Do 4pσ and 4dπ cross in ArH¹⁸⁺?

An electron in ℝ³ has H = −½Δ − 18/r_A − 1/r_B in atomic units, with A and B fixed R apart. In ξ = (r_A+r_B)/R and η = (r_B−r_A)/R, the level 4pσ has axial angular momentum m = 0, 2 nodes in ξ and one node in η, and 4dπ has m = 1, one node in ξ and one node in η (the names are those of the united atom). Are their energies E(R) ever equal?

Bounds are rounded outwards (lower ones down, upper ones up). The column "apart by at least" and the percentage come from the printed bounds.

4pσ starts from charge 19's 4p as −361/32 − (1083/80)R². 3sσ and 4pσ never cross, so at large R they end at −18 (n = 3 on A) and −81/8 (n = 4 on A), 4pσ with parabolic numbers n₁ = 2, n₂ = 1. There it is about −81/8 − 1/R + 1/(3R²).
4dπ starts from charge 19's 4d as −361/32 − 0.9670R². 3pπ and 4dπ never cross, so at large R they end at −18 (n = 3 on A) and −81/8 (n = 4 on A), 4dπ with parabolic numbers n₁ = 1, n₂ = 1. There it is about −81/8 − 1/R.
These series put 4pσ lower at small R and 4dπ lower at large R.

With E = −2p²/R², 2r_Ar_B(H−E) is the sum of X = −∂(ξ²−1)∂ + m²/(ξ²−1) + p²(ξ²−1) − 19Rξ on ξ > 1 and Y = −∂(1−η²)∂ + m²/(1−η²) + p²(1−η²) − 17Rη on |η| < 1. 4pσ pairs X's third eigenvalue α with Y's second β, and 4dπ the second with the second. As α + β grows with p and vanishes at the level, a level is above a trial energy exactly when its α + β > 0 there. On Laguerre and Legendre series, X and Y are diagonal plus a sum of squares. Dropping the squares beyond a cut gives exact floors under α and β, and zeroing the coefficients beyond it gives ceilings.
At R = 0.2 and p = 0.476, 4pσ has α ≤ −2.696 and β ≤ 2.674, so α + β ≤ −0.022; 4dπ has α ≥ −6.22 and β ≥ 6.24, so α + β ≥ 0.02. So 4pσ < −2(0.476/0.2)² < 4dπ.
At R = 0.3 and p = 0.712, 4pσ has α ≥ −2.974 and β ≥ 2.979, so α + β ≥ 0.005; 4dπ has α ≤ −6.509 and β ≤ 6.484, so α + β ≤ −0.025. So 4dπ < −2(0.712/0.3)² < 4pσ.
Hence they cross between 0.2 and 0.3. At 0.3, cuts at N Laguerre and L Legendre terms give:
N | L | 4dπ | 4pσ | apart by at least | time
4 | 3 | [−12.3, −11.2] | [−13.1, −10.9] | overlap | 6 ms
5 | 5 | [−11.2939, −11.2920] | [−11.2675, −11.2580] | 0.0245 | 5 ms
5 | 7 | [−11.2923, −11.2921] | [−11.2585, −11.2584] | 0.0336 | 6 ms

Bisecting [0.2, 0.3], with cuts that enclose each level to 1/30 of their difference before rounding:
R | 4pσ | 4dπ | lower | N, L (each the larger of the two levels')
0.25 | [−11.317, −11.316] | [−11.300, −11.299] | 4pσ | 6, 6
0.28 | [−11.283, −11.282] | [−11.297, −11.295] | 4dπ | 5, 6
0.26 | [−11.3056, −11.3054] | [−11.2989, −11.2986] | 4pσ | 6, 6
0.27 | [−11.2940, −11.2938] | [−11.2977, −11.2975] | 4dπ | 6, 6
0.265 | [−11.2998, −11.2997] | [−11.2983, −11.2982] | 4pσ | 6, 7
0.268 | [−11.2963, −11.2962] | [−11.2979, −11.2978] | 4dπ | 6, 7
0.266 | [−11.29855, −11.29854] | [−11.29814, −11.29811] | 4pσ | 7, 7
0.267 | [−11.29738, −11.29737] | [−11.29801, −11.29798] | 4dπ | 7, 7
0.2665 | [−11.297961, −11.297959] | [−11.298058, −11.298056] | 4dπ | 8, 7
A crossing lies in [0.266, 0.2665], a range of 0.19%. The product RE falls as R grows, by the virial theorem, so the energy there is between 0.2665×(−11.298)/0.266 ≥ −11.320 and 0.266×(−11.298)/0.2665 ≤ −11.276, using long cuts for 4pσ's floor at 0.2665 and its ceiling at 0.266.

There, uncertified, 4pσ has kinetic energy 10.99, ⟨ξ⟩ = 3.28 and ⟨η⟩ = −0.05 in its eigenfunctions of X and Y, and 4dπ has 11.26, 4.20 and −0.03, so the slopes differ by 0.27/0.266 ≈ 1.0.

Since RE falls, on a stretch [x, y] the difference 4pσ − 4dπ is at least (y × 4pσ's floor at y − x × 4dπ's ceiling at x)/y:
on [0.5931, 0.6], (0.5931×11.14 − 0.6×10.99)/0.6 ≥ 0.0218;
on [0.5863, 0.5931], (0.5863×11.14 − 0.5931×10.99)/0.5931 ≥ 0.0222;
on [0.5796, 0.5863], (0.5796×11.15 − 0.5863×11)/0.5863 ≥ 0.0225;
on [0.573, 0.5796], (0.573×11.15 − 0.5796×11)/0.5796 ≥ 0.0230;
on [0.5665, 0.573], (0.5665×11.16 − 0.573×11.01)/0.573 ≥ 0.0234;
on [0.5601, 0.5665], (0.5601×11.16 − 0.5665×11.01)/0.5665 ≥ 0.0239;
on [0.5538, 0.5601], (0.5538×11.16 − 0.5601×11.02)/0.5601 ≥ 0.0144;
on [0.3, 0.30007], (0.3×11.292 − 0.30007×11.259)/0.30007 ≥ 0.0303.
With 95 more such stretches, not shown, that excludes a crossing from 0.3 to 0.6.